Effective mass along ∇z from the ground state's density, in a tetragonal lattice with space group P4₂/mnm

In the infinite continuum, H = −∇² + (∇²√ρ)/√ρ has ground state √ρ, where

ρ = 1 + 0.2 C₁ + 0.7 C₂
C₁ = cos x cos z + cos y cos z
C₂ = sin x sin y cos z

The coordinates are the phases of the reciprocal basis vectors, in which ∇² = ∂x² + ∂y² + 0.75∂z². For small k along ∇z the lowest band is φ|k|². Bound φ = m/m*, which is also a mean-field condensate's superfluid fraction at this density.

Bounds are rounded outwards (lower ones down, upper ones up). Percentages come from the printed numbers.

For periodic u, the state √ρ exp(iκ(z + u)) has energy κ²J, where J = ⟨ρ|∇(z + u)|²⟩ is a mean over the cell. The best u is exact to order κ², so φ = min J/0.75. Subdividing the cell proves 0.24 ≤ ρ ≤ 1.76, so φ ≥ 0.24. By Cauchy–Schwarz, any conserved current also gives a lower bound. A uniform one gives φ ≥ 1/⟨1/ρ⟩ ≥ 0.89, and straight streamlines (Leggett) the mean of each line's harmonic mean, φ ≥ 0.90. At fixed z, ρ averages to 1, so no u(z) improves on φ ≤ 1.

Any u has a residual r = ∇·ρ∇(z + u), and correcting it would lower J by exactly ⟨r (−∇·ρ∇)⁻¹ r⟩. Replacing ρ there by its extremes puts the minimum between J − R/0.24 and J − R/1.76, where R = ⟨r (−∇²)⁻¹ r⟩. These seven waves are needed, with −∇²f = tf:

wave | t | mean square
f₁ = cos x sin z + cos y sin z | 1.75 | 1/2
f₂ = sin x sin y sin z | 2.75 | 1/8
f₃ = sin 2z | 3 | 1/2
f₄ = cos x cos y sin 2z | 5 | 1/8
f₅ = cos 2x sin 2z + cos 2y sin 2z | 7 | 1/2
f₆ = sin 2x sin y sin 2z + sin x sin 2y sin 2z | 8 | 1/4
f₇ = cos 2x cos 2y sin 2z | 11 | 1/8

∇z·∇C₁ = −0.75 f₁ and ∇z·∇C₂ = −0.75 f₂. So u = 0 has r = −0.15 f₁ − 0.525 f₂ and R = 0.15²×(1/2)/1.75 + 0.525²×(1/8)/2.75 ≈ 0.01896, giving 0.894 ≤ φ ≤ 0.986, which gains nothing from below. Next vary u in f₁ and f₂.

−∇·(C₁∇f₁) = (3/4) f₃ + (5/2) f₄ + (7/8) f₅
−∇·(C₂∇f₁) = (7/8) f₆
−∇·(C₁∇f₂) = (9/8) f₆
−∇·(C₂∇f₂) = (3/16) f₃ − (7/16) f₅ + (11/16) f₇

With coefficients c₁ and c₂, J = 0.75 + 0.15 c₁ + 0.13125 c₂ + 0.875 c₁² + 0.34375 c₂². Near its minimum, u = −0.09 f₁ − 0.19 f₂ has J ≈ 0.73106 and
r = 0.0075 f₁ − 0.0025 f₂ + 0.0384375 f₃ + 0.045 f₄ − 0.0424375 f₅ + 0.097875 f₆ + 0.0914375 f₇.
Then R ≈ 0.000836 (its largest parts being 36% from f₆, 29% from f₃ and 15% from f₅), so 0.9701 ≤ φ ≤ 0.9742. The best u has the symmetry of ∇z·∇ρ, and all such waves up to a cutoff give:

symmetrized waves in u | J/0.75 ≤ | φ ≥ | φ ≤ | width/(1 − φ) | time
2 with t ≤ 2.75 | 0.9748 | 0.9702 | 0.9742 | 15% | 1 ms
5 with t ≤ 5.75 | 0.9744 | 0.9713 | 0.9740 | 10% | 0.9 ms
11 with t ≤ 9.75 | 0.97368 | 0.97292 | 0.97358 | 2.5% | 0.8 ms
25 with t ≤ 17.75 | 0.973481 | 0.973414 | 0.973472 | 0.22% | 1 ms
56 with t ≤ 31 | 0.9734600 | 0.9734558 | 0.9734594 | 0.014% | 1 ms
127 with t ≤ 53 | 0.97345853 | 0.97345838 | 0.97345851 | 0.00049% | 4 ms

So 1.02726514 ≤ m*/m ≤ 1.02726529. Second order in ρ − 1 gives 1 − 0.01896/0.75, which is provably too high, by about 4.8% of 1 − φ. Along ∇x, φ lies in [0.9702, 0.9703], so that direction is heavier.

Changing the modulation gives:

ρ | second order | certified φ
1 + 0.1 C₁ + 0.35 C₂ | 0.9937 | [0.9936, 0.9937]
1 + 0.7 C₂ | 0.9833 | [0.9826, 0.9827]
1 + 0.2 C₁ | 0.9914 | [0.9913, 0.9914]